Bounds on the magnetization of the t–J model on a chain with pentagons and three sites per cell at n = 1/3

Spin-½ electrons move on an infinite one-dimensional lattice with sites A, B and C in each cell, and the operators c are projected so that no site is doubly occupied. Each cell's bonds, with the far end's cell offset in brackets, are of three types:
  α: A–C
  β: B–C, B–A(1)
  γ: A–C(1)
Coordination numbers are 3 for A and C, and 2 for B.

  H = Σ_bonds [−t T_ij + J(S_i·S_j − (1/4) n_i n_j)],

with T_ij = Σ_σ (c†_iσ c_jσ + h.c.), n_i = n_i↑ + n_i↓ and S_i the spin at i. Here t = 1 and J = 0.2. There are n = 1/3 electrons per site, or 1 per cell. Let m be twice the total Sᶻ per site, and e(m) the lowest energy per site at that m. How large can m be in a ground state, with and without a field term −b m?

Bounds are rounded outwards (lower ones down, upper ones up), and the lines' intercepts down. Percentages come from the printed numbers, and the percentage of saturation is rounded up.

Lower bounds come from Anderson's argument. In a symmetry-averaged state equivalent terms have equal means, so one cell of H − μ Σ n_i − 2bSᶻ has the same mean as any cluster operator h with the same total coefficient for each type of term. That mean is at least the lowest level of h over all particle numbers. The equivalent sites are A ~ C. The coefficients are optimized on the sites A0 B0 C0 A1 C1, and then on A0 B0 C0 A1 B1 C1 A2 B2 C2, in 5 s a point. Sites are named by position, so B1 is site B of cell 1. Upper bounds are from matrix-product states of bond dimension up to 56. The gap between the two is given relative to the energy 0.656 that the lowest trial state gains over uncorrelated sites, filled at random. These have energy −0.007.

At m = 1/15, with sites numbered from 1 as listed, the coefficients on five sites, at μ = −1.583 and b = 0.258, round to
  h = −(T_13 + T_45)/2 − 2(T_23 + T_24)/2 − T_15 + 0.2(S_1·S_3 + S_4·S_5)/2 + 0.4(S_2·S_3 + S_2·S_4)/2 + 0.2 S_1·S_5 − 0.05(n_1 n_3 + n_4 n_5)/2 − 0.1(n_2 n_3 + n_2 n_4)/2 − 0.05 n_1 n_5 + 1.765(n_1 + n_5)/2 + 1.401(n_3 + n_4)/2 + 1.583 n_2 − 0.63(Sᶻ_1 + Sᶻ_5)/2 − 0.402(Sᶻ_3 + Sᶻ_4)/2 − 0.516 Sᶻ_2.
With 0, 1, 2, … electrons the lowest levels are about 0.00, −0.807, −0.807, −0.40, 1.49, 3.96. The proved minimum gives e ≥ [−0.8075 − 1.583 + 0.258 × 0.2]/3 ≥ −0.780.

At m = 2/9, the coefficients on five sites, at μ = −1.5 and b = 0.31, round to
  h = −(T_13 + T_45)/2 − 2(T_23 + T_24)/2 − T_15 + 0.2(S_1·S_3 + S_4·S_5)/2 + 0.4(S_2·S_3 + S_2·S_4)/2 + 0.2 S_1·S_5 − 0.05(n_1 n_3 + n_4 n_5)/2 − 0.1(n_2 n_3 + n_2 n_4)/2 − 0.05 n_1 n_5 + 1.96(n_1 + n_5)/2 + 1.04(n_3 + n_4)/2 + 1.5 n_2 − 0.68(Sᶻ_1 + Sᶻ_5)/2 − 0.56(Sᶻ_3 + Sᶻ_4)/2 − 0.62 Sᶻ_2.
The levels are about 0.00, −0.915, −0.916, −0.69, 1.26, 3.57. The proved minimum gives e ≥ [−0.9162 − 1.5 + 0.31 × 2/3]/3 ≥ −0.737.

The table's other lower bounds, including all those on 9 sites, come from separate certificates that are not shown. Unless stated otherwise, what follows uses the better lower bound in each row. Full polarization is m = 1/3. Each certificate holds at every m, as a line of slope b below e(m).
m | lower bound, 5 sites | lower bound, 9 sites | upper bound | gap | the better bound's line
0 | −0.783 | −0.698 | −0.663 | 5.3% | −0.698
1/15 | −0.780 | −0.695 | −0.655 | 6.1% | −0.702 + 0.095m
1/9 | −0.768 | −0.690 | −0.645 | 6.9% | −0.705 + 0.127m
1/6 | −0.753 | −0.682 | −0.641 | 6.3% | −0.706 + 0.144m
1/5 | −0.743 | −0.677 | −0.636 | 6.3% | −0.708 + 0.152m
2/9 | −0.737 | −0.674 | −0.626 | 7.3% | −0.709 + 0.156m
1/3 | −0.696 | −0.655 | −0.610 | 6.9% | –
At full polarization any large enough b will do, so no line is listed.

Without a field, no line may lie above a trial energy at the ground state's m. Here the state with m = 0 reaches −0.663, so m ≤ (−0.663 + 0.709)/0.156 ≤ 0.30. That is 90% of saturation at most. By convexity and spin reversal e(0) is the minimum, so full polarization costs at least −0.655 + 0.663 = 0.008 and at most −0.610 + 0.698 = 0.088 per site. To beat the state with m = 0, saturation needs b ≥ (−0.655 + 0.663)/(1/3) ≥ 0.024.

Convexity also brackets the field that holds a given m between chords (lower limits under 0.01 are left out):
  m = 1/15: b ≤ (−0.610 + 0.695)/(4/15) ≤ 0.32
  m = 1/9: b ≤ (−0.610 + 0.690)/(2/9) ≤ 0.36
  m = 1/6: b ≤ (−0.610 + 0.682)/(1/6) ≤ 0.44
  m = 1/5: b ≤ (−0.610 + 0.677)/(2/15) ≤ 0.51
  m = 2/9: b ≤ (−0.610 + 0.674)/(1/9) ≤ 0.58